Boundary terms in a cluster bound for the ionic Hubbard model on the two-leg ladder at n = 1

Spin-½ electrons move on an infinite one-dimensional lattice with sites A, B, C and D in each cell. Each cell's bonds, with the far end's cell offset in brackets, are of two types:
  α (legs): A–C, B–D, C–A(1), D–B(1), with t = 1
  β (rungs): A–B, C–D, with t = 2
Each site has three bonds.

  H = −Σ_bonds t T_ij + Σ_sites [(U/2) q_i² + ε q_i],

with T_ij = Σ_σ (c†_iσ c_jσ + h.c.) and q_i = n_i − 1. Here U = 4; ε = −0.5 on A and D; ε = 0.5 on B and C. There is n = 1 electron per site, and e is the ground-state energy per site.

Take the cluster A0 B0 C0 D0 A1 B1, with sites numbered 1 to 6 in that order. Sites are named by position, so B1 is site B of cell 1. Which equalities between the means of equivalent operators raise its lower bound on e most, once the weights of H's own terms are optimized?

Bounds are rounded outwards (lower ones down, upper ones up). Gaps and percentages come from the printed numbers.

Averaging a ground state over the lattice's symmetries keeps its energy and gives equivalent terms equal means. The equivalent sites are A ~ D and B ~ C. So if a cluster operator h has the same total coefficient, for each type of term, as one cell of H − μ Σ q_i, then 4e = ⟨h⟩, which is at least the lowest level λ of h over all sectors of particle number and Sᶻ. Each bound has its own best μ, and a cluster's means refer to a mixture of the lowest states of h with the right density. The cluster has the bonds α 13 24 35 46, β 12 34 56. Equal weights give
  h = −(T_13 + T_24 + T_35 + T_46) − (4/3)(T_12 + T_34 + T_56) + (4/3)(q_1² + q_2² + q_3² + q_4² + q_5² + q_6²) − (1/3)(q_1 + q_4 + q_5) + (1/3)(q_2 + q_3 + q_6) − μ[(2/3)(q_1 + q_2 + q_3 + q_4 + q_5 + q_6)],
and e ≥ −1.37175 at μ ≈ 0.00. The largest sector has 400 states. Some of the means that should agree are (uncertified)
  q_1² 0.282, q_4² 0.238;
  q_1 0.070, q_4 0.040;
  q_2² 0.282, q_3² 0.238;
  q_2 −0.070, q_3 −0.040;
  T_12 1.323, T_34 0.797.
The optimized weights, at μ = 0, round to
  h = −2(T_13 + T_35)/2 − 2(T_24 + T_46)/2 − 1.56(T_12 + T_56)/2 − 2.44 T_34 + 1.27(q_1² + q_5²)/2 + 2.73 q_4² + 1.27(q_2² + q_6²)/2 + 2.73 q_3² − 0.35(q_1 + q_5)/2 − 0.65 q_4 + 0.35(q_2 + q_6)/2 + 0.65 q_3.
With 0, 1, 2, … electrons the lowest levels are about 8.00, 2.28, −1.83, −3.22, −4.37, −4.95, −5.311, −4.95, −4.37, −3.22, −1.83, 2.28, 8.00. The proved minimum gives e ≥ −5.31094/4 ≥ −1.32774.

Upper bounds come from trial states. Uncorrelated sites, filled at random so as to minimize just the on-site terms, have energy 0. A Hartree–Fock state (local spins up to 0.29, hardly any net spin) gives e ≤ −1.15237. Matrix-product states of bond dimension 16, 40 and 100 give e ≤ −1.29121, −1.29335 and −1.29350. A gap is the distance from a lower bound to −1.29350, relative to the energy 1.29350 gained over the uncorrelated sites.

If operators F and G are equivalent in the lattice, a multiple of F − G may be added to h, and the best one forces ⟨F⟩ = ⟨G⟩. Below, operators are averaged over the permutations generated by (1 5)(2 6). We write S_i for the spin at i, X_ij = Σ_σ (c†_iσ c_jσ + h.c.)(n_i,−σ − ½), Y_ij = Σ_σ (c†_iσ c_jσ + h.c.)(n_i,−σ − n_j,−σ)², S_ij = ½ c†_i σ c_j + h.c. (σ being the Pauli matrices) and R_kij = c†_k↑ c†_k↓ (c_i↓ c_j↑ + c_j↓ c_i↑) + h.c. For the five types of operator whose means disagree most, among simple ones on up to three orbitals, imposing just the most violated relation gives
  S_1·S_23 − S_4·S_23, with mean 0.050: e ≥ −1.32429;
  S_2·S_14 − S_3·S_14, with mean 0.050: e ≥ −1.32429;
  Y_12 − Y_34, with mean 0.038: e ≥ −1.32487;
  q_3² T_24 − q_2² T_13, with mean 0.035: e ≥ −1.32520;
  q_4² T_13 − q_1² T_24, with mean 0.035: e ≥ −1.32520.
Each step below makes such trials and keeps the best, reoptimizing all coefficients. An arrow is a translation, and ~ another symmetry.
step | F | G | their sites | ⟨F⟩, ⟨G⟩ before | both after | lower bound | its rise as a share of the starting gap
1 | S_1·S_23 | S_4·S_23 | A0 B0 C0 ~ D0 B0 C0 | 0.055, 0.005 | 0.018 | −1.32429 | 10%
2 | X_14 | X_41 | A0 D0 ~ D0 A0 | 0.108, 0.097 | 0.099 | −1.32340 | 2.6%
3 | q_4 q_3² | q_1 q_2² | D0 C0 ~ A0 B0 | 0.055, 0.049 | 0.052 | −1.32310 | 0.9%
4 | S_1·S_2 | S_3·S_4 | A0 B0 ~ C0 D0 | −0.428, −0.432 | −0.431 | −1.32299 | 0.3%
5 | q_1² T_24 | q_4² T_13 | A0 B0 D0 ~ D0 A0 C0 | 0.055, 0.051 | 0.053 | −1.32289 | 0.3%
6 | S_2·S_14 | S_3·S_14 | B0 A0 D0 ~ C0 A0 D0 | 0.024, 0.021 | 0.022 | −1.32269 | 0.6%
7 | Y_34 | Y_12 | C0 D0 ~ A0 B0 | 1.342, 1.339 | 1.347 | −1.32244 | 0.7%
8 | R_124 | R_413 | A0 B0 D0 ~ D0 A0 C0 | 0.001, −0.003 | −0.002 | −1.32240 | 0.1%
9 | q_1² T_34 | q_4² T_12 | A0 C0 D0 ~ D0 A0 B0 | 0.342, 0.339 | 0.340 | −1.32213 | 0.8%

At step 9 the largest mismatch, 0.004 between R_412 and R_134, would have gained 0.00002, against 0.00027 for the one kept.

Optimizing the weights of H's terms imposes 6 relations and gives −1.32774. Whole families, with P_ij = c†_i↑ c†_i↓ c_j↓ c_j↑ + h.c., add to that:
family | more relations | lower bound | share of that gap closed
+ X_ij | 6 | −1.32314 | 13%
+ S_k·S_ij | 6 | −1.32360 | 12%
+ R_kij | 6 | −1.32435 | 10%
+ q_k² T_ij | 6 | −1.32439 | 10%
+ Y_ij | 2 | −1.32487 | 8.4%
+ q_k T_ij | 6 | −1.32541 | 6.8%
+ P_ij | 2 | −1.32628 | 4.3%
+ q_i² q_j² | 2 | −1.32638 | 4.0%
+ q_i q_j | 2 | −1.32685 | 2.6%
+ q_k S_i·S_j | 6 | −1.32703 | 2.1%
+ q_k² S_i·S_j | 6 | −1.32712 | 1.8%
+ q_i q_j² | 6 | −1.32747 | 0.8%
+ q_k q_i q_j | 2 | −1.32770 | 0.1%
+ the families on up to two orbitals together | 22 | −1.32221 | 16%
+ the families on up to three orbitals together | 60 | −1.32190 | 17%
The first eight families' largest mismatches at the optimized weights are X_14 0.123 against X_41 0.090; S_1·S_23 0.055 against S_4·S_23 0.005; R_123 0.148 against R_423 0.130; q_4² T_13 0.061 against q_1² T_24 0.026; Y_12 1.360 against Y_34 1.322; q_4 T_23 −0.132 against q_1 T_23 −0.150; P_12 0.186 against P_34 0.175; q_1² q_2² 0.206 against q_3² q_4² 0.199.
The family S_i·S_j, with two relations, gains next to nothing alone and has no row. The last row took 1 s from a warm start, and the nine chosen relations reach 96% of its gain over their starting point.

The gap 0.02840 of the best bound splits among the terms of H by the difference of their uncertified means:
term | coefficient per site | mean in the bound | in the best trial state | part of the gap
q_i² on A and D | 1 | 0.2671 | 0.2703 | 0.003
q_i on A and D | −0.25 | 0.0619 | 0.0814 | −0.005
q_i² on B and C | 1 | 0.2671 | 0.2703 | 0.003
q_i on B and C | 0.25 | −0.0619 | −0.0814 | −0.005
T_ij on α bonds | −1 | 0.4215 | 0.1237 | 0.298
T_ij on β bonds | −1 | 1.4036 | 1.6697 | −0.266

Result: −1.32190 ≤ e ≤ −1.29350, a gap of 2.2%. The lower bound comes from adding the families on up to three orbitals together, by a separate certificate that is not shown. The best mean-field energy found, −1.15237, is too high by 0.14113 to 0.16953.